Second-order bounds on the dipole moment μ_y of salicylaldehyde

Salicylaldehyde, C₇H₆O₂, has the SMILES O=Cc1ccccc1O, whose order numbers its heavy atoms. It is held planar, with these (y, z) in Å: O1 (0.17, 3.03), C2 (0.90, 2.03), C3 (0.41, 0.66), C4 (1.32, −0.42), C5 (0.86, −1.73), C6 (−0.52, −1.97), C7 (−1.44, −0.93), C8 (−0.99, 0.40), O9 (−1.89, 1.39), H on O9 (−1.39, 2.25). The other hydrogens lie on the outer bisectors, with C–H = 1.09 Å. Ĥ is the Coulomb Hamiltonian of 8 of its 10 valence π electrons (56 electrons in all are frozen) in 8 orbitals: π₂² π₃² π₄² π₅² of Hartree–Fock (RHF) in 6-31G, and the 4 virtual π combinations closest to the STO-3G space. Its rounded integrals define a finite-basis problem, not the continuum one. Energies are in Eh, with totals counted from E(RHF) = −418.124 Eh. The Fock levels are π₂ −0.548 (43% on O1), π₃ −0.492 (22% on C5), π₄ −0.367 (27% on C3), π₅ −0.329 (30% on C5), π₆ 0.124 (29% on C2), π₇ 0.218 (27% on C8), π₈ 0.275 (30% on C2) and π₉ 0.444. Percentages are uncertified weights of orbitals on atoms and, below, of vectors in excitations i → a of the RHF determinant (only the largest are listed).

ψ is the lowest of 1764 ¹A′ states (in Cs), and A is the dipole moment μ_y, Σqy over all charges q, about the centre of nuclear charge (in D). Operators are projected on these states. Enclose ⟨A⟩ in ψ with a width quadratic in the error of the trial states φ: the normalized Møller–Plesset wavefunctions through a given order. A sharp floor under the second level may be used. Bounds are rounded outwards. Widths are taken from the printed bounds; other table entries, intermediate steps and diagnostics use unrounded values.

As exceptions, shares of the width and ratios quoted in the text come from the printed numbers. The bound s on the sine of φ's angle to ψ is rounded up.

The one-electron matrix of A has the rounded eigenvalues −6.88, −4.92, −4.45, −2.11, 0.09, 1.97, 5.43, 6.64, and the frozen electrons add 3.01. Filling the unrounded ones from either end with 4 pairs gives A₋ = −33.7 ≤ A ≤ A₊ = 31.3. The second ¹A′ level (54% π₅ → π₆), rounded down, is β = 0.144. A verified Cholesky factorization of Ĥ − β plus a rank-one term proves that only ψ lies below it (this step needs the whole matrix, and is not timed below). Let E and a be the means in φ, r = (Ĥ − E)φ, σ = ‖r‖ and f = (A − a)φ. By Temple and Eckart, the sine of φ's angle to ψ is at most s = σ/√(σ² + (β − E)²).

For x ⊥ φ, subtracting [Ĥ, |x⟩⟨φ| − |φ⟩⟨x|] from A leaves ⟨A⟩ unchanged since ψ is an eigenstate (the hypervirial theorem). In φ, the mean becomes a′ = a − 2⟨r, x⟩ and the spread ρ = ‖f − Kx‖, where K is Ĥ − E projected off φ. Splitting ψ along and across φ then puts ⟨A⟩ between a′ ∓ 2sρ + s²(A∓ − a′ ∓ 2σ‖x‖), and solving Kx ≈ f removes the term linear in s.

Order 6 has E = −0.0779 and σ = 0.006421, so s = 0.006421/√(0.006421² + 0.2219²) ≈ 0.0290. It has a = 2.8449, ‖f‖ = 6.022 and ⟨r, f⟩ = −0.00117. On f, K has mean 0.43458 and root mean square 0.45244, so the best multiple is x = (0.43458/0.45244²) f = 2.12 f, with ρ = 6.022×√(1 − (0.43458/0.45244)²) ≈ 1.68. With x minimizing ρ among m vectors f, Kf, …:
m | ms | ρ | ‖x‖ | a′ | 2sρ | lower | upper
0 | – | 6.02 | 0 | 2.8449 | 0.348 | 2.46 | 3.22
1 | 6 | 1.68 | 12.8 | 2.8499 | 0.0969 | 2.72 | 2.98
2 | 14 | 0.868 | 14.2 | 2.8547 | 0.0502 | 2.77 | 2.93
4 | 23 | 0.304 | 15.2 | 2.8589 | 0.0176 | 2.810 | 2.901
8 | 35 | 0.0500 | 15.5 | 2.8600 | 0.00289 | 2.826 | 2.887
16 | 51 | 0.000805 | 15.5 | 2.8599 | 4.66×10⁻⁵ | 2.829 | 2.884
32 | 80 | 1.05×10⁻⁷ | 15.5 | 2.8599 | 6.05×10⁻⁹ | 2.829 | 2.884

At m = 8 the bounds are 2.8600 − 0.00289 − 0.000836×(36.56 + 0.20) and 2.8600 + 0.00289 + 0.000836×(28.44 + 0.20). The two terms in ρ are then 9.5% of the width, against 92% at m = 0. The last x is 48% π₅ → π₆, 19% π₄ → π₇ and 13% π₅ → π₈, and its largest contributions to a′ − a are 0.0032 (π₅ → π₆), 0.0011 (π₄ π₅ → π₆ π₈) and 0.00096 (π₅² → π₆ π₇).

Diagonalization gives 2.8598, from which these errors are counted. Each row uses the first m within 15% of its best width, and the last column divides its width by 0.104, the distance from RHF's 2.964 to the uncertified true 2.860 (A₋ or A₊ marks a bound no better than that):
φ | dimension | σ | s | error of a | of the last a′ | width at m = 0 | m used | lower | upper | relative width
RHF | 1 | 0.250 | 0.867 | 0.10 | 0.12 | 65 | 0 | A₋ | A₊ | 620
order 1 | 153 | 0.105 | 0.455 | 0.057 | 0.011 | 26 | 2 | −7 | 11 | 170
order 2 | 1195 | 0.0566 | 0.253 | −0.028 | 0.0054 | 11 | 4 | 0.1 | 5.1 | 48
order 3 | 1747 | 0.0328 | 0.148 | −0.047 | 0.0027 | 5.1 | 8 | 2.0 | 3.6 | 15
order 4 | 1764 | 0.0193 | 0.0869 | −0.039 | 0.0011 | 2.7 | 8 | 2.57 | 3.10 | 5.1
order 6 | 1764 | 0.00642 | 0.0290 | −0.015 | 0.00013 | 0.76 | 8 | 2.826 | 2.887 | 0.59
order 8 | 1764 | 0.00193 | 0.00872 | −0.0032 | 1.0×10⁻⁵ | 0.23 | 16 | 2.8570 | 2.8620 | 0.048

For RHF the commutator gains less than 15%. From order 1 to order 8, s falls 52-fold, the plain width 110-fold and the corrected one 3600-fold. The RHF value, 2.96445, is first excluded by order 6, and order 8 proves that correlation in this space lowers ⟨A⟩ by 0.1024 to 0.1075 D. ⟨A⟩ is positive, as order 2 is the first to prove. Of the uncertified shift, −0.104, changes of occupation (chiefly π₄ −0.075, π₅ −0.067, π₆ +0.077, π₇ +0.069 and π₈ +0.046) supply −0.246. The other 0.142 is off-diagonal, A_pq times the density matrix, with its largest terms from π₅–π₆ (2×2.81×0.0240 ≈ 0.13), π₃–π₅ (2×3.97×0.0110 ≈ 0.087) and π₂–π₆ (2×1.06×(−0.0346) ≈ −0.073).